The zero-point energy of springs on a graph of five sites and seven bonds

Each site has a position x and a momentum p = −i∂/∂x. Enclose the lowest eigenvalue E₀ of
  (a) 2H = Σ pᵢ² + x₁² + x₂² + x₃² + x₄² + x₅² + 3(x₁ − x₂)² + 3(x₁ − x₃)² + 3(x₁ − x₄)² + 3(x₂ − x₃)² + 3(x₂ − x₄)² + 3(x₃ − x₄)² + 3(x₄ − x₅)²
  (b) 2H = Σ pᵢ² + 2x₁² + 2x₂² + 2x₃² + x₄² + 2x₅² + 4(x₁ − x₂)² + 4(x₁ − x₃)² + 3(x₁ − x₄)² + 4(x₂ − x₃)² + 3(x₂ − x₄)² + 3(x₃ − x₄)² + 4(x₄ − x₅)²
  (c) 2H = Σ pᵢ² + 2x₁² + 2x₂² + 2x₃² + 2x₄² + 2x₅² + (x₁ − x₂)² + (x₁ − x₃)² + (x₁ − x₄)² + (x₂ − x₃)² + (x₂ − x₄)² + (x₃ − x₄)² + (x₄ − x₅)²

Bounds are rounded outwards (lower ones down, upper ones up), and the rounded matrix W has its diagonal lowered where the proof needs it. Percentages come from the rounded numbers as printed.

(a) The potential is xᵀKx/2, with K = [[10, −3, −3, −3, 0], [−3, 10, −3, −3, 0], [−3, −3, 10, −3, 0], [−3, −3, −3, 13, −3], [0, 0, 0, −3, 4]]. Dropping the springs gives E₀ ≥ 5/2 = 2.5, and a product of Gaussians gives E₀ ≤ ½Σ√Kᵢᵢ = 1 + 3√10/2 + √13/2 ≤ 7.5462. The exact answer is ½ tr √K, so let W be a rounded, symmetric √K. With A = ∇ + Wx and R = K − W², 2H = A†·A + ΣWᵢᵢ + xᵀRx. If R is diagonally dominant then R ⪰ 0, and ½ tr W is a lower bound. The energy of the state exp(−xᵀWx/2) exceeds that by ¼ tr(RW⁻¹), which is at most (tr R)/(4w) if W ⪰ w > 0.

Keeping only the diagonal and the bonds, take W = [[2.7, −0.6, −0.6, −0.6, 0], [−0.6, 2.7, −0.6, −0.6, 0], [−0.6, −0.6, 2.7, −0.6, 0], [−0.6, −0.6, −0.6, 3.3, −0.6], [0, 0, 0, −0.6, 1.5]].
Then R = [[1.63, −0.48, −0.48, −0.12, −0.36], [−0.48, 1.63, −0.48, −0.12, −0.36], [−0.48, −0.48, 1.63, −0.12, −0.36], [−0.12, −0.12, −0.12, 0.67, −0.12], [−0.36, −0.36, −0.36, −0.12, 1.39]], whose diagonal dominates by 0.19, 0.19, 0.19, 0.19, 0.19. So E₀ ≥ 6.45. Gershgorin's discs give w = 0.9, and E₀ ≤ 6.45 + 6.95/(4·0.9) = 3017/360 ≤ 8.3806, which does not improve on the earlier upper bound.

Take W = [[2.9, −0.65, −0.65, −0.6, −0.1], [−0.65, 2.9, −0.65, −0.6, −0.1], [−0.65, −0.65, 2.9, −0.6, −0.1], [−0.6, −0.6, −0.6, 3.35, −0.6], [−0.1, −0.1, −0.1, −0.6, 1.85]].
Then R = [[0.375, −0.0225, −0.0225, −0.09, −0.015], [−0.0225, 0.375, −0.0225, −0.09, −0.015], [−0.0225, −0.0225, 0.375, −0.09, −0.015], [−0.09, −0.09, −0.09, 0.3375, −0.06], [−0.015, −0.015, −0.015, −0.06, 0.1875]], whose diagonal dominates by 0.225, 0.225, 0.225, 0.0075, 0.0825. So E₀ ≥ 6.95. Gershgorin's discs give w = 0.9, and E₀ ≤ 6.95 + 1.65/(4·0.9) = 889/120 ≤ 7.4084.

Hence 6.95 ≤ E₀ ≤ 7.4084, a gap of 9.3% of the upper bound on what the springs add (7.4084 − 2.5 = 4.9084). Numerically (uncertified) E₀ ≈ 7.1056, so the upper bound has 66% of the slack.

(b) Now K = [[13, −4, −4, −3, 0], [−4, 13, −4, −3, 0], [−4, −4, 13, −3, 0], [−3, −3, −3, 14, −4], [0, 0, 0, −4, 6]]. Without springs, E₀ ≥ 1/2 + 2√2 ≥ 3.3284, and a product of Gaussians gives E₀ ≤ ½Σ√Kᵢᵢ = √6/2 + 3√13/2 + √14/2 ≤ 8.5040.

Keeping only the diagonal and the bonds, take W = [[3.2, −0.7, −0.7, −0.6, 0], [−0.7, 3.2, −0.7, −0.6, 0], [−0.7, −0.7, 3.2, −0.6, 0], [−0.6, −0.6, −0.6, 3.4, −0.7], [0, 0, 0, −0.7, 2]].
Then R = [[1.42, −0.37, −0.37, 0.12, −0.42], [−0.37, 1.42, −0.37, 0.12, −0.42], [−0.37, −0.37, 1.42, 0.12, −0.42], [0.12, 0.12, 0.12, 0.87, −0.22], [−0.42, −0.42, −0.42, −0.22, 1.51]], whose diagonal dominates by 0.14, 0.14, 0.14, 0.29, 0.03. So E₀ ≥ 7.5. Gershgorin's discs give w = 0.9, and E₀ ≤ 7.5 + 6.64/(4·0.9) = 841/90 ≤ 9.3445, which does not improve on the earlier upper bound.

Take W = [[3.38, −0.7, −0.7, −0.56, −0.08], [−0.7, 3.38, −0.7, −0.56, −0.08], [−0.7, −0.7, 3.38, −0.56, −0.08], [−0.56, −0.56, −0.56, 3.52, −0.7], [−0.08, −0.08, −0.08, −0.7, 2.28]].
Then R = [[0.2756, −0.078, −0.078, 0.024, −0.0512], [−0.078, 0.2756, −0.078, 0.024, −0.0512], [−0.078, −0.078, 0.2756, 0.024, −0.0512], [0.024, 0.024, 0.024, 0.1788, −0.0744], [−0.0512, −0.0512, −0.0512, −0.0744, 0.2924]], whose diagonal dominates by 0.0444, 0.0444, 0.0444, 0.0324, 0.0644. So E₀ ≥ 7.97. Gershgorin's discs give w = 1.14, and E₀ ≤ 7.97 + 1.298/(4·1.14) ≤ 8.2547.

Hence 7.97 ≤ E₀ ≤ 8.2547, a gap of 5.8% of the upper bound on what the springs add (8.2547 − 3.3284 = 4.9263). Numerically E₀ ≈ 8.0767, so the upper bound has 63% of the slack.

(c) Now K = [[5, −1, −1, −1, 0], [−1, 5, −1, −1, 0], [−1, −1, 5, −1, 0], [−1, −1, −1, 6, −1], [0, 0, 0, −1, 3]]. Without springs, E₀ ≥ 5√2/2 ≥ 3.5355, and a product of Gaussians gives E₀ ≤ ½Σ√Kᵢᵢ = √3/2 + 3√5/2 + √6/2 ≤ 5.4449.

Take W = [[2, −0.3, −0.3, −0.2, 0], [−0.3, 2, −0.3, −0.2, 0], [−0.3, −0.3, 2, −0.2, 0], [−0.2, −0.2, −0.2, 2.1, −0.2], [0, 0, 0, −0.2, 1.6]].
Then R = [[0.78, 0.07, 0.07, −0.3, −0.04], [0.07, 0.78, 0.07, −0.3, −0.04], [0.07, 0.07, 0.78, −0.3, −0.04], [−0.3, −0.3, −0.3, 1.43, −0.26], [−0.04, −0.04, −0.04, −0.26, 0.4]], whose diagonal dominates by 0.3, 0.3, 0.3, 0.27, 0.02. So E₀ ≥ 4.85. Gershgorin's discs give w = 1.2, and E₀ ≤ 4.85 + 4.17/(4·1.2) = 183/32 ≤ 5.7188, which does not improve on the earlier upper bound.

Take W = [[2.16, −0.26, −0.26, −0.24, −0.02], [−0.26, 2.16, −0.26, −0.24, −0.02], [−0.26, −0.26, 2.16, −0.24, −0.02], [−0.24, −0.24, −0.24, 2.36, −0.24], [−0.02, −0.02, −0.02, −0.24, 1.68]].
Then R = [[0.1412, −0.0024, −0.0024, −0.0448, 0.0088], [−0.0024, 0.1412, −0.0024, −0.0448, 0.0088], [−0.0024, −0.0024, 0.1412, −0.0448, 0.0088], [−0.0448, −0.0448, −0.0448, 0.2, −0.0448], [0.0088, 0.0088, 0.0088, −0.0448, 0.1188]], whose diagonal dominates by 0.0828, 0.0828, 0.0828, 0.0208, 0.0476. So E₀ ≥ 5.26. Gershgorin's discs give w = 1.38, and E₀ ≤ 5.26 + 0.7424/(4·1.38) ≤ 5.3945.

Hence 5.26 ≤ E₀ ≤ 5.3945, a gap of 7.2% of the upper bound on what the springs add (5.3945 − 3.5355 = 1.859). Numerically E₀ ≈ 5.3455, so the lower bound has 64% of the slack.